Nine protons in the 0i13/2 shell with a 1/r repulsion: bounds on the lowest I = 13/2 level

Nine protons occupy one j = 13/2 orbit, a finite basis of 14 states. In MeV,
H = 2 n₀ + 1.76 n₂ + 1.59 n₄ + 1.49 n₆ + 1.43 n₈ + 1.41 n₁₀ + 1.47 n₁₂,
where n_J counts the pairs of angular momentum J = 0, 2, …, 12. The pair energies are the matrix elements of 1/r between oscillator orbitals, scaled and rounded. Bound E, the lowest of the eight levels with total spin I = 13/2.

Bounds are rounded outwards (lower ones down, upper ones up), and the certificate's collected terms down. Gaps and percentages come from the printed numbers.

⟨H⟩ depends only on the mean n_J ≥ 0, so minimizing it under any conditions that every state obeys bounds E from below. There are 9·8/2 = 36 pairs, so E ≥ 36·1.41 = 50.76. Written as a sum over pairs, I² fixes X = 6 n₂ + 20 n₄ + 42 n₆ + 72 n₈ + 110 n₁₀ + 156 n₁₂ at I(I + 1) + 9·7·j(j + 1) = 195/4 + 12285/4 = 3120. These sum rules give 51.202, at n₈ = 420/19 and n₁₀ = 264/19.

The square of the rank-k multipole operator (k = 2, …, 13) can't be negative. Recoupled into pairs, it is G_k = 9 + 2 Σ R_k(J) n_J ≥ 0, with R_k(J) = −14{13/2 13/2 J; 13/2 13/2 k} (a 6j symbol). The five holes form pairs too. In a channel of w = 2J + 1 states, reordering the operators counts h_J = n_J + w(1 − 2·9/14) ≥ 0 of them, so n₀ ≥ 2/7, n₂ ≥ 10/7, n₄ ≥ 18/7, n₆ ≥ 26/7, n₈ ≥ 34/7, n₁₀ ≥ 6 and n₁₂ ≥ 50/7. With v particles unpaired (the seniority), the quasi-spin Casimir gives n₀ = (9 − v)(7 − v)/28. The levels divide into 1 with v = 1, 1 with v = 3 and 6 with v = 5, so n₀ ≤ 12/7.

Of these 20 inequalities the minimum violates eight. Each step imposes the violated one that raises the bound most. Only the closest runners-up are named, and bounds come from the unrounded minima.
1. G₂ = 9 + (260 n₀ + 213 n₂ + 115 n₄ − 6 n₆ − 106 n₈ − 125 n₁₀ + 13 n₁₂)/130 is −22.4 there. Imposing G₂ ≥ 0 gives E ≥ 52.719, at n₆ ≈ 18.11, n₁₀ ≈ 9.38 and n₁₂ ≈ 8.51. In its place, n₁₂ ≥ 50/7 would give 51.909, n₂ ≥ 10/7 would give 51.623 and G₁₀ (which was −8.4) would give 51.567.
2. Imposing n₂ ≥ 10/7 gives E ≥ 52.928, at n₂ = 10/7, n₆ ≈ 15.24, n₁₀ ≈ 11.84 and n₁₂ ≈ 7.49. In its place, G₄ (which was −7.4) would give 52.867, G₁₁ (which was −6.2) would give 52.840 and n₀ ≥ 2/7 would give 52.822.
3. Imposing n₀ ≥ 2/7 gives E ≥ 53.031, at n₀ = 2/7, n₂ = 10/7, n₆ ≈ 14.60, n₁₀ ≈ 12.44 and n₁₂ ≈ 7.24. In its place, n₄ ≥ 18/7 would give 53.008.
4. Imposing n₄ ≥ 18/7 gives E ≥ 53.111, at n₀ = 2/7, n₂ = 10/7, n₄ = 18/7, n₆ ≈ 10.54, n₁₀ ≈ 14.90 and n₁₂ ≈ 6.27. In its place, G₁₁ (which was −3.1) would give 53.087.
5. G₇ = 9 − (1385670 n₀ − 330429 n₂ − 177745 n₄ + 409149 n₆ − 465201 n₈ + 488675 n₁₀ + 155727 n₁₂)/692835 is −8.4 there. Imposing G₇ ≥ 0 gives E ≥ 53.111, at n₀ = 2/7, n₂ = 10/7, n₄ = 18/7, n₆ ≈ 8.14, n₈ ≈ 5.84, n₁₀ ≈ 10.19 and n₁₂ ≈ 7.54. In its place, n₈ ≥ 34/7 would give 53.111.
Now all 20 hold. For a certificate, subtract the conditions with rounded multipliers, collect terms, and give all 36 pairs the lowest coefficient:
H ≥ H − 0.06787 G₂ − 0.1461 h₂ − 0.3602 h₀ − 0.03099 h₄ − 0.00007134 G₇ + 0.0002627 (X − 3120)
≥ −1.03978 + 1.50420 n₀ + 1.50423 n₂ + 1.50420 n₄ + 1.50420 n₆ + 1.50420 n₈ + 1.50420 n₁₀ + 1.50421 n₁₂
≥ −1.03978 + 36·1.50420 ≥ 53.111.
Leaving out one group at a time, the linear program falls to 52.868 without the hole pairs, to 52.905 without the even-rank G_k and by just 0.0001 (before rounding) without the odd-rank G_k, and can spare seniority.

Trial states in this sector bound E from above. The one of seniority 1, with n_J ≈ 1.71, 1.90, 3.43, 4.95, 6.48, 8.00, 9.52, gives E ≤ 54.153. One of greatest G₂, with n_J ≈ 0.96, 2.10, 4.79, 5.08, 5.77, 6.90, 10.41, gives E ≤ 54.068. The best I = 13/2 vector in 74 determinants (30 ms), with n_J ≈ 0.29, 1.48, 3.46, 6.28, 8.05, 7.96, 8.48, gives E ≤ 53.244. The best vector's excess of 0.133 MeV over 53.111 comes from the certificate's terms (multiplier times value in the unrounded state), led by 0.06787·1.41 for G₂ (72%), 0.03099·0.891 for h₄ (21%) and 0.1461·0.0516 for h₂ (6%).

For O of the form a†a†a† (T1) or a†a†a (T2), the three-body terms of O†O + OO† ≥ 0 cancel, which leaves 34 matrix conditions on the n_J, of size ≤ 7. Step 5 violates twelve, above all T2 at rank 11/2. That one implies −38 n₀ + 128 n₂ + 135 n₄ − 39 n₆ + 13 n₈ − 56 n₁₀ + 13 n₁₂ ≥ 0, where step 5 has −195, and this cut alone gives 53.112. With all 34, a minimum (uncertified) has n_J ≈ 0.29, 1.43, 3.46, 6.17, 8.03, 8.43, 8.19.
conditions | E ≥ | gap | time
sum rules | 51.202 | 346% | <1 ms
linear program | 53.111 | 23% | 1 ms
+ T1 | 53.114 | 22% | 20 ms
+ T2 | 53.198 | 7.8% | 60 ms
Gaps to the upper bound are shares of the 0.59 MeV spread of the pair energies. So 53.198 ≤ E ≤ 53.244 MeV, with the lower bound from the T2 row, whose own certificate isn't printed.

Nearby spins have these numbers of levels, two lower bounds and upper bound.
I | levels | linear program | + T1, T2 | E ≤
5/2 | 5 | 53.122 | 53.215 | 53.318
7/2 | 5 | 53.120 | 53.212 | 53.395
9/2 | 7 | 53.118 | 53.208 | 53.276
11/2 | 7 | 53.115 | 53.203 | 53.255
13/2 | 8 | 53.111 | 53.198 | 53.244
15/2 | 8 | 53.107 | 53.191 | 53.233
17/2 | 8 | 53.103 | 53.184 | 53.230
19/2 | 7 | 53.098 | 53.176 | 53.293
A further trial vector, of unrestricted spin, puts the ground state at or below 53.096. Run on all 22 possible spins, listed or not, the linear program leaves 21/2 ≤ I ≤ 45/2 for it, the least bound among the rest being 53.098 at I = 19/2. Adding T1 and T2 leaves 35/2 ≤ I ≤ 45/2, the least bound among the rest being 53.102 at I = 33/2.